Quantum free energy of a crystal with the square structure at T = 1/4

An infinite planar crystal has lattice vectors (1, 0) and (0, 1), with A of mass 1 at (0, 0). Each pair along a unit vector n has energy ½κ(n·(u − u′))² in its in-plane displacements, with κ = 6 at distance 1 and κ = 1 at distance √2. With ħ and Boltzmann's constant 1, bound W, the excess of the quantum over the classical free energy per mode.

Bounds are rounded outwards (lower ones down, upper ones up), and the gaps between them come from the printed numbers.

W is the mean of g = T ln(sinh y/y), y = 2√x, over the eigenvalues x = ω² of D, the matrix of force constants. As a sum of T ln(1 + x/ν²) over Matsubara frequencies ν, g(x) has derivatives of alternating sign. Since (a − b)² ≤ 2a² + 2b² for each spring, x is at most twice the highest ω² of one atom with the rest clamped, so x ≤ 28.

Each site has four springs of 6 and four springs of 1, so its own block of D has eigenvalues 14, 14 and it adds to tr D² 2×14² + 4×36 + 4×1 = 540.

For k = 0, 1, …, the moments mₖ = ⟨xᵏ⟩ begin 1, 14, 270, 5852, 134014, 3168384, 76516332, 1876796040. The means of (28 − x)xᵏ begin 14, 122, 1708, 29842, 584008, 12198420.

A Gauss, Radau or Lobatto rule replaces the spectrum by a few weighted nodes with the same moments up to order K, fixing none, one or both ends of x's range as nodes. The others are the roots of a polynomial that is orthogonal under the weight which vanishes at those ends. The rule integrates a Hermite interpolant of g, whose remainder has one sign, so rules with a node at 0 give lower bounds and the others upper bounds.
K = 1: Lobatto gives (1/2) g(0) + (1/2) g(28), so W ≥ 0.941.
   Gauss gives g(14), so W ≤ 1.195.
K = 2: Radau gives (37/135) g(0) + (98/135) g(135/7), so W ≥ 1.073.
   Radau gives (98/135) g(61/7) + (37/135) g(28) ≈ 0.6234 + 0.5160, so W ≤ 1.140.
K = 3: Lobatto gives (37/196) g(0) + (61/98) g(14) + (37/196) g(28) ≈ 0 + 0.743 + 0.355, so W ≥ 1.098.
   Gauss, from the roots of x² − 28x + 122, gives 0.5000 g(14 − √74) + 0.5000 g(14 + √74) ≈ 0.3022 + 0.8204, so W ≤ 1.123.
K = 4: Radau, from the roots of 2257x² − 74039x + 484469, gives 0.1183 g(0) + 0.47216 g(9.0280) + 0.4095 g(23.78) ≈ 0 + 0.4158 + 0.6943, so W ≥ 1.1101.
   Radau, from the roots of 2257x² − 52353x + 180865, gives 0.4095 g(4.224) + 0.4722 g(18.97) + 0.1183 g(28) ≈ 0.2051 + 0.6910 + 0.2227, so W ≤ 1.1188.
K = 5: Lobatto, from the roots of 36173x² − 1013942x + 5347035, gives 0.08644 g(0) + 0.414166 g(7.04332) + 0.4135524 g(20.98703) + 0.085845 g(28) ≈ 0 + 0.304981 + 0.646597 + 0.161616, so W ≥ 1.1131.
   Gauss, from the roots of 57313x³ − 2403816x² + 26966241x − 63892730, gives 0.3184 g(3.225) + 0.36133 g(13.963) + 0.3203 g(24.75) ≈ 0.1289 + 0.4308 + 0.5573, so W ≤ 1.1170.

Gaps are relative to the last row's midpoint, W ≈ 1.12, and some odd K are skipped.
K | W ≥ | W ≤ | gap/W
6 | 1.1146 | 1.1163 | 0.15%
7 | 1.11518 | 1.11596 | 0.070%
8 | 1.11543 | 1.11580 | 0.033%
10 | 1.115588 | 1.115679 | 0.0081%
12 | 1.115626 | 1.115650 | 0.0021%
14 | 1.1156356 | 1.1156418 | 0.00055%
16 | 1.1156381 | 1.1156398 | 0.00015%
17 | 1.11563855 | 1.11563943 | 7.9×10⁻⁵%
These rules and 18 exact moments took 0.1 s. The Wigner–Kirkwood series begins 7/3 − 6 + 13376/405 − 1072112/4725 ≈ −197.5, with growing terms. At K = 8, knowing only x ≤ 56 gives W ≤ 1.11590, and having no ceiling W ≤ 1.11596, which multiply the gap by 1.3 and 1.4.

The derivatives of √x alternate too, so the K = 17 rules put the zero-point energy per mode at 1.7504 ≤ ⟨ω⟩/2 ≤ 1.7519.